The fourth electron miniband of a nonpolar GaN/AlGaN superlattice with ten layers in 19.4 nm

At zero in-plane momentum, an electron's envelope u(z) has H = −(d/dz) p (d/dz) + V, with p = (38.1/m) meV nm² for a relative mass m. These model layers repeat without end:

layer | material | d (nm) | V (meV) | m
1 | Al0.25Ga0.75N | 0.8 | 400 | 0.23
2 | GaN | 3.5 | 0 | 0.2
3 | Al0.25Ga0.75N | 0.8 | 400 | 0.23
4 | Al0.1Ga0.9N | 3 | 160 | 0.21
5 | Al0.25Ga0.75N | 0.8 | 400 | 0.23
6 | GaN | 3 | 0 | 0.2
7 | Al0.5Ga0.5N | 1 | 850 | 0.26
8 | GaN | 3 | 0 | 0.2
9 | Al0.5Ga0.5N | 0.5 | 850 | 0.26
10 | GaN | 3 | 0 | 0.2

Enclose miniband 4 for all Bloch vectors, in meV.

All bounds are rounded outwards (lower ones down, upper ones up). Widths, gaps and percentages come from the printed bounds.

A free (Neumann) cut lets u jump, so it can only lower the levels. A hard (Dirichlet) one forces u = 0, and can only raise them. Neither leaves any dependence on the Bloch vector. Cutting all ten interfaces leaves boxes with levels V + p(jπ/d)², from j = 0 if free and j = 1 if hard. Here p ≈ 165.7, 190.5, 165.7, 181.43, 165.7, 190.5, 146.54, 190.5, 146.54, 190.5 and pπ²/d² ≈ 2555, 153.5, 2555, 199.0, 2555, 208.9, 1446, 208.9, 5785, 208.9. Rounded outwards, the free levels start 0, 0, 0, 0, 153 and the hard ones 154, 209, 209, 209, 359.

Cutting through the middles of layers 1, 3, 5, 7 and 9 leaves five wells.

between layers | lowest free levels ≥ | lowest hard levels ≤
1 and 3 | 51.04, 221.73 | 100.95, 404.60
3 and 5 | 201.10 | 283.18
5 and 7 | 77.90, 328.13 | 126.39, 506.92
7 and 9 | 88.80, 368.05 | 134.49, 539.58
9 and 1 | 68.81, 302.97 | 137.55, 551.88

Sorted, these put miniband 4 in [88.80, 137.55] and miniband 5 above 201.10, which proves a gap between them.

Each level is certified by a count. A layer's solution with end values u and w gives ⟨H − E⟩ = a(u² + w²) − 2buw, where q = √(|E − V|/p), a = pq cot qd and b = pq/sin qd (hyperbolic if E < V). Adding these forms gives an exact Schur complement, a cyclic matrix in which neighbouring interfaces couple by −b (the last by +b if u is antiperiodic). So the levels below E number Σ ⌊qd/π⌋, over layers with E > V, plus that matrix's negative pivots (Wittrick–Williams).

By Floquet theory the bottom of miniband 4 is the fourth antiperiodic level. At E = 123.15, with p and q unrounded in the later columns:

layer | E − V | q | qd | a | b
1 | −276.85 | 1.2928 | 1.034 | 276.112 | 174.290
2 | 123.15 | 0.8040 | 2.814 | −450.837 | 476.145
3 | −276.85 | 1.2928 | 1.034 | 276.112 | 174.290
4 | −36.85 | 0.4507 | 1.352 | 93.497 | 45.343
5 | −276.85 | 1.2928 | 1.034 | 276.112 | 174.290
6 | 123.15 | 0.8040 | 2.412 | −171.318 | 229.804
7 | −726.85 | 2.2271 | 2.227 | 334.041 | 71.216
8 | 123.15 | 0.8040 | 2.412 | −171.318 | 229.804
9 | −726.85 | 2.2271 | 1.114 | 405.256 | 240.252
10 | 123.15 | 0.8040 | 2.412 | −171.318 | 229.804

From the interface before layer 1, the diagonal is 104.794, −174.725, −174.725, 369.609, 369.609, 104.794, 162.723, 162.723, 233.938, 233.938 and the corner entry 229.804. These rounded entries have pivots 105, −465, 313, 273, 362, 20.9, −2365, 165, −86.4, 1.8, of the same signs as the exact ones, so the count is 0 + 3 = 3 and the bottom is above 123.15.

The top of miniband 4 is the fourth periodic level. At E = 123.48:

layer | E − V | q | qd | a | b
1 | −276.52 | 1.2920 | 1.034 | 276.035 | 174.325
2 | 123.48 | 0.8051 | 2.818 | −457.088 | 482.133
3 | −276.52 | 1.2920 | 1.034 | 276.035 | 174.325
4 | −36.52 | 0.4487 | 1.346 | 93.230 | 45.454
5 | −276.52 | 1.2920 | 1.034 | 276.035 | 174.325
6 | 123.48 | 0.8051 | 2.415 | −172.667 | 230.948
7 | −726.52 | 2.2266 | 2.227 | 333.973 | 71.236
8 | 123.48 | 0.8051 | 2.415 | −172.667 | 230.948
9 | −726.52 | 2.2266 | 1.113 | 405.209 | 240.273
10 | 123.48 | 0.8051 | 2.415 | −172.667 | 230.948

From the interface before layer 1, the diagonal is 103.368, −181.053, −181.053, 369.265, 369.265, 103.368, 161.306, 161.306, 232.542, 232.542 and the corner entry −230.948. These rounded entries have pivots 103, −475, 308, 271, 362, 19.3, −2597, 163, −94.2, −2.0, of the same signs as the exact ones, so the count is 0 + 4 = 4 and the top is below 123.48.

Bisecting on the same count gives the levels for each choice of cut:

cut at | bottom ≥ | top ≤ | excess over the last row's width | time
every interface | 0 | 209 | 6.6×10⁴% | –
every barrier | 88.80 | 137.55 | 1.5×10⁴% | 0.8 s
middle of layer 1 only | 116.2 | 133.3 | 5294% | 0.2 s on average
middle of layer 2 only | 100 | 218 | 3.7×10⁴% | –
middle of layer 3 only | 122.19 | 125.38 | 906% | –
middle of layer 4 only | 123.144 | 123.480 | 6.0% | –
middle of layer 5 only | 122.90 | 126.53 | 1045% | –
middle of layer 6 only | 109 | 220 | 3.5×10⁴% | –
middle of layer 7 only | 119.15 | 126.62 | 2256% | –
middle of layer 8 only | 115 | 228 | 3.6×10⁴% | –
middle of layer 9 only | 101.1 | 128.5 | 8544% | –
middle of layer 10 only | 102 | 224 | 3.8×10⁴% | –
no cut | 123.156 | 123.473 | – | 0.2 s

The free cut in layer 9 loses about 22 at the bottom. Adding γu² just after it and subtracting γu² just before it changes nothing in the uncut crystal, but makes the bound 119.513 at γ = −710, 123.149 at γ = −1400 and 120.304 at γ = −2800 meV nm. These γ are chosen from the uncut crystal's edge state, as about half, once and twice its p(du/dz)/u ≈ −1412 there.

With no cut, the bottom is also at most 123.157 and the top at least 123.472, so the width lies in [0.315, 0.317]. Miniband 3 ends in [99.624, 99.625], so the gap below lies in [23.531, 23.533]. Miniband 5 starts in [227.103, 227.104], so the gap above lies in [103.630, 103.632].